Completing the square for a linear potential in two dimensions

(a) A particle in two dimensions has H = −∇² + V with V = r/2 (ħ²/2m = 1). E₀ is its lowest energy. Bound E₀ from below by factorizing H, and from above by a trial state.
(b) E₀ is its lowest energy with angular momentum ℓ = 2. The rest is as in (a).

Bounds are rounded outwards (lower ones down, upper ones up). Gaps, and the percentages by which bounds miss, come from the rounded numbers as printed.

(a) The ground state has no node, so work among radial states. Here ∇²ψ = ψ″ + ψ′/r, with weight r.

For real W(r), integrating ‖ψ′ + Wψ‖² by parts gives H = A†A + U, with A = d/dr + W and U = V + div W − W², where div W = W′ + W/r (it is enough to treat ψ that vanish near r = 0). As A†A ≥ 0, E₀ ≥ inf U, and a number lies under U if the difference can be written with no negative term.

With W = a, U = r/2 − a² + a/r, and inf U is largest near a = 0.500. For W = 1/2,
  div W = 1/(2r) and W² = 1/4
  U = r/2 − 1/4 + 1/(2r)
  r(U − 3/4) = r²/2 − r + 1/2 = (1/2)(r − 1)² ≥ 0
so E₀ ≥ 3/4 = 0.75.

Upper bound. The mean energy of any trial state is at least E₀. The state ψ = e^(−a²r²/2) has ⟨rⁿ⁺²⟩/⟨rⁿ⟩ = (n + 2)/(2a²) and ⟨r⟩ = √π/(2a), and kinetic energy a². So ⟨H⟩ = a² + √π/(4a), which has a minimum near a = 0.605, and a = 3/5 gives E₀ ≤ 9/25 + 5√π/12 < 1.0986.

So 0.7500 ≤ E₀ ≤ 1.0986, a gap of 32% of the zero-point energy. Numerically (uncertified) E₀ ≈ 1.09438. On the same scale the lower bound misses it by 31%, and the upper by 0.39%. In the numerical state, ⟨A†A⟩ makes up 17% of E₀ − 3/4 and ⟨U − 3/4⟩ the other 83%.

(b) Writing ψ = r²e^(2iθ)f(r) makes f a radial function in 6 dimensions, with ∇²f = f″ + 5f′/r and weight r⁵.

For real W(r), integrating ‖f′ + Wf‖² by parts gives H = A†A + U, with A = d/dr + W and U = V + div W − W², where div W = W′ + 5W/r (it is enough to treat f that vanish near r = 0).

With W = a, U = r/2 − a² + 5a/r, and inf U is largest near a = 0.855. For W = 1,
  div W = 5/r and W² = 1
  U = r/2 − 1 + 5/r
  r(U − 41/19) = r²/2 − 60r/19 + 5 = (1/2)(r − 60/19)² + 5/361 ≥ 0
so E₀ ≥ 41/19 > 2.157.

Upper bound. The state f = e^(−a²r²/2) has ⟨rⁿ⁺²⟩/⟨rⁿ⟩ = (n + 6)/(2a²) and ⟨r⟩ = 15√π/(16a), and kinetic energy 3a². So ⟨H⟩ = 3a² + 15√π/(32a), which has a minimum near a = 0.517, and a = 13/25 gives E₀ ≤ 507/625 + 375√π/416 < 2.409.

So 2.157 ≤ E₀ ≤ 2.409, a gap of 10% of the height above the bottom of the well. Numerically (uncertified) E₀ ≈ 2.4049. On the same scale the lower bound misses it by 10%, and the upper by 0.17%. In the numerical state, ⟨A†A⟩ makes up 24% of E₀ − 41/19 and ⟨U − 41/19⟩ the other 76%.